Weighted clusters for the spin-1/2 Heisenberg model in a field on the diamond-decorated diamond lattice, J = (1, 1), h = 1

Spins 1/2 sit on the infinite diamond lattice with every bond replaced by a bonded pair of sites, each joined to both its ends. Its 3D cell has ten sites (A1, A2, B1 to B8), and B1(0,−1,0) is B1 shifted by (0,−1,0) cells. Each cell's 20 bonds form two symmetry classes:
class 1, J₁ = 1: A1–B1, A1–B2, A1–B3, A1–B4, A1–B5, A1–B6, A1–B7, A1–B8, A2–B1(0,−1,0), A2–B2, A2–B3(−1,0,0), A2–B4, A2–B5(0,−1,0), A2–B6(−1,0,0), A2–B7(0,0,1), A2–B8(0,0,1) (making a connected net)
class 2, J₂ = 1: B1–B5, B2–B4, B3–B6, B7–B8 (making dimers)
H = Σ J Sᵢ·Sⱼ − h Σ Sᶻᵢ counts each bond once, with h = 1 and ħ = 1. Bound the ground-state energy per site, e.

Bounds are rounded outwards (lower ones down, upper ones up), and the levels in the term-by-term sum down; a tiny safety margin can shift even round values. Gaps and percentages come from the printed numbers.

Let c₁, c₂ be the means of ⟨S·S⟩ over each class and m(A), m(B) those of ⟨Sᶻ⟩ over each letter's sites. Then e = 1.6 c₁ + 0.4 c₂ − 0.2 m(A) − 0.8 m(B). Let each bond take the field 0.125 |J| from an A site and (1/3)|J| from a B site. One bond splits by its total Sᶻ, with levels −0.25 ± √(0.5² + (5/48)²), 1/48, 23/48 in class 1; −0.75, 0.25, −1/12, 7/12 in class 2. Term by term, e ≥ −(8/5) × 0.7608 − (2/5) × 0.75 > −1.5173.

Any state bounds e from above. These repeat a unit along the given cell vectors, perhaps with commuting or disjoint gates on top, so that interval arithmetic can evaluate them on the infinite lattice.
optimized unit | repeated by | e ≤
ten unentangled spins | (1,0,0) (0,1,0) (0,0,1) | −0.6 + 10⁻⁶
ten spins with 20 commuting gates exp(−iθSᶻSᶻ), one a bond, in local axes | (1,0,0) (0,1,0) (0,0,1) | −0.6867
two 10-site clusters | (1,0,0) (0,1,2) (0,1,0) | −0.6590
two 10-site clusters joined by four 4-site gates | (1,0,0) (0,1,2) (0,1,0) | −0.6870

For Anderson's cluster bound, spread one cell's total couplings, 16 for c₁, 4 for c₂, −2 for m(A) and −8 for m(B), over the matching terms in a cluster, to make an operator W. Averaged over its symmetry copies, ⟨W⟩ = 10e in the ground state, so e ≥ λ/10 for its lowest eigenvalue λ. The weights can be tuned, and other terms added with weights that cancel over equivalent places, since neither changes that average. These are six of 23 clusters tried with tuned weights, each the best trade-off of bound and simplicity in its size range, except IV, picked as a weaker contrast:
I, a class-2 bond with its two neighbours: B1, B5, A1, A2(0,1,0)
II, A1 with five of its eight neighbours and one further site: A1, B1, B5, A2(0,1,0), B2, B6, B8
III, A1 with its eight neighbours: A1, B1, B2, B3, B4, B5, B6, B7, B8
IV, a class-1 bond with five of its eight neighbours and three further sites: A1, B1, B5, A2(0,1,0), B2, B6, B8, B4(0,1,0), B3(−1,1,0), B7(0,1,1)
V, a triangle with six of its seven neighbours and three further sites: A1, B1, B5, B2, B3, B4, B6, B7, B8, A2, A2(1,0,0), A2(0,0,−1)
VI, A1 with its eight neighbours and four further sites: A1, B1, B2, B3, B4, B5, B6, B7, B8, A2, A2(1,0,0), A2(0,1,0), A2(0,0,−1)

The table has certified lower bounds on e, with the number of free weights in brackets. The gap is from a row's best bound to the best trial state's energy, relative to that energy's magnitude, 0.6870.
cluster | sites | bonds by class | equal weights | tuned weights | added pair terms | added three-site terms | gap | seconds
I | 4 | 4+1 | −0.8206 | none free | none free | none free | 19% | <0.1
II | 7 | 7+1 | −0.8121 | −0.7392 (7) | −0.7390 (17) | −0.7390 (35) | 7.6% | 0.5
III | 9 | 8+4 | −0.7124 | none free | none free | none free | 3.7% | 0.7
IV | 10 | 10+1 | −0.9001 | −0.7309 (3) | −0.7285 (9) | −0.7283 (19) | 6.0% | 2
V | 12 | 14+4 | −0.7562 | −0.6955 (5) | −0.6938 (17) | −0.6938 (76) | 0.99% | 8
VI | 13 | 16+4 | −0.7550 | −0.6938 (2) | −0.6938 (4) | not run | 0.99% | 3
On V, tuned weights close 88% of the gap from −0.7562, added pair terms 2.5% and added three-site terms none. The 9 sites of III beat the 10 of IV by 0.0159.

Number the sites of V from 1 to 12. Each row's terms share its weight evenly.
for | terms | equal weight | mean in a ground state of that W | tuned weight
c₁ | 1–2, 1–3 | 16/7 | −0.318 | 2.81
c₁ | 1–4, 1–5, 1–6, 1–7, 1–8, 1–9 | 48/7 | −0.283 | 10.75
c₁ | 4–10, 5–11, 6–10, 7–11, 8–12, 9–12 | 48/7 | −0.467 | 2.44
c₂ | 2–3 | 1 | 0.250 | 0.57
c₂ | 4–6, 5–7, 8–9 | 3 | 0.250 | 3.43
m(A) | 1 | −0.5 | −0.386 | −0.74
m(A) | 10, 11, 12 | −1.5 | −0.330 | −1.26
m(B) | 2, 3 | −2 | 0.483 | 0.11
m(B) | 4, 5, 6, 7, 8, 9 | −6 | 0.402 | −8.11
Equal weights let c₁ be −0.467 on 4–10 but −0.283 on the equivalent 1–4. Tuning gives these two terms the weights 0.41 and 1.8, and both means become −0.310 in a mixture of the tuned W's lowest states. For total Sᶻ = 0, 1, 2, 3, 4, W's lowest levels are −5.9753, −6.8581, −6.9543, −6.9532, −6.9276, and no other sector goes below the least of them. With these rounded weights, interval Cholesky factorization proves W ≥ −6.9543, so e ≥ −0.6955.

That optimum still tells apart operators that the lattice makes equivalent. Added terms equalize the set below, the best of up to four tried, using one of the twelve further free weights.
added terms | mean beforehand | weight
SˣSˣ + SʸSʸ on 2–10, 2–11, 2–12, 3–10, 3–11, 3–12 | −0.076 | −0.4
SˣSˣ + SʸSʸ on 4–11, 4–12, 5–10, 5–12, 6–11, 6–12, 7–10, 7–12, 8–10, 8–11, 9–10, 9–11 | −0.034 | 0.4
The nine earlier weights are now 2.7, 10.7, 2.6, 0.2, 3.8, −0.7, −1.3, 0.9, −8.9. With this rounding, W ≥ −6.9406, so e ≥ −0.6941, a gain of 0.0014. The table's −0.6938 comes from a separate certificate, with all 17 free weights tuned to seven decimals.

The best lower bound is the table's entry for V with added pair terms, whose certificate isn't printed. So −0.6938 ≤ e ≤ −0.6870, which is 0.0870 to 0.0938 below the unentangled state's −0.6. Diagonalizing 10 sites with periods (1,0,0) (0,1,0) (0,0,1) gives an uncertified −0.7000, which the lower bound rules out for the infinite lattice.
uncertified mean | optimum of cluster V | best trial state | difference × coefficient in e
c₁ | −0.3092 | −0.3039 | 0.0085
c₂ | 0.2500 | 0.2480 | −0.0008
m(A) | −0.3912 | −0.4048 | 0.0027
m(B) | 0.4716 | 0.4762 | −0.0037
The last column adds up to 0.0067, which differs from cluster V's gap of 0.0068 owing to rounding.

Retuning cluster V, without added terms, at other values of h gives these bounds, beside its uncertified means:
h | e ≥ | c₁ | c₂ | m(A) | m(B)
0.25 | −0.4721 | −0.31 | 0.25 | −0.38 | 0.46
0.5 | −0.5462 | −0.31 | 0.25 | −0.38 | 0.47
0.75 | −0.6208 | −0.31 | 0.25 | −0.39 | 0.47
1.25 | −0.7702 | −0.31 | 0.25 | −0.39 | 0.47
1.5 | −0.8451 | −0.31 | 0.25 | −0.39 | 0.47
2 | −0.9949 | −0.31 | 0.25 | −0.39 | 0.47
Used as a trial state at another h, the original ground state has energy e + (−0.2 m(A) − 0.8 m(B))(h − 1), which can't be below that row's bound. Since e ≤ −0.6870, h = 2 gives 0.2 m(A) + 0.8 m(B) ≤ (−0.9949 + 0.6870)/(−1) ≤ 0.308 and h = 0.25 gives 0.2 m(A) + 0.8 m(B) ≥ (−0.4721 + 0.6870)/0.75 ≥ 0.286.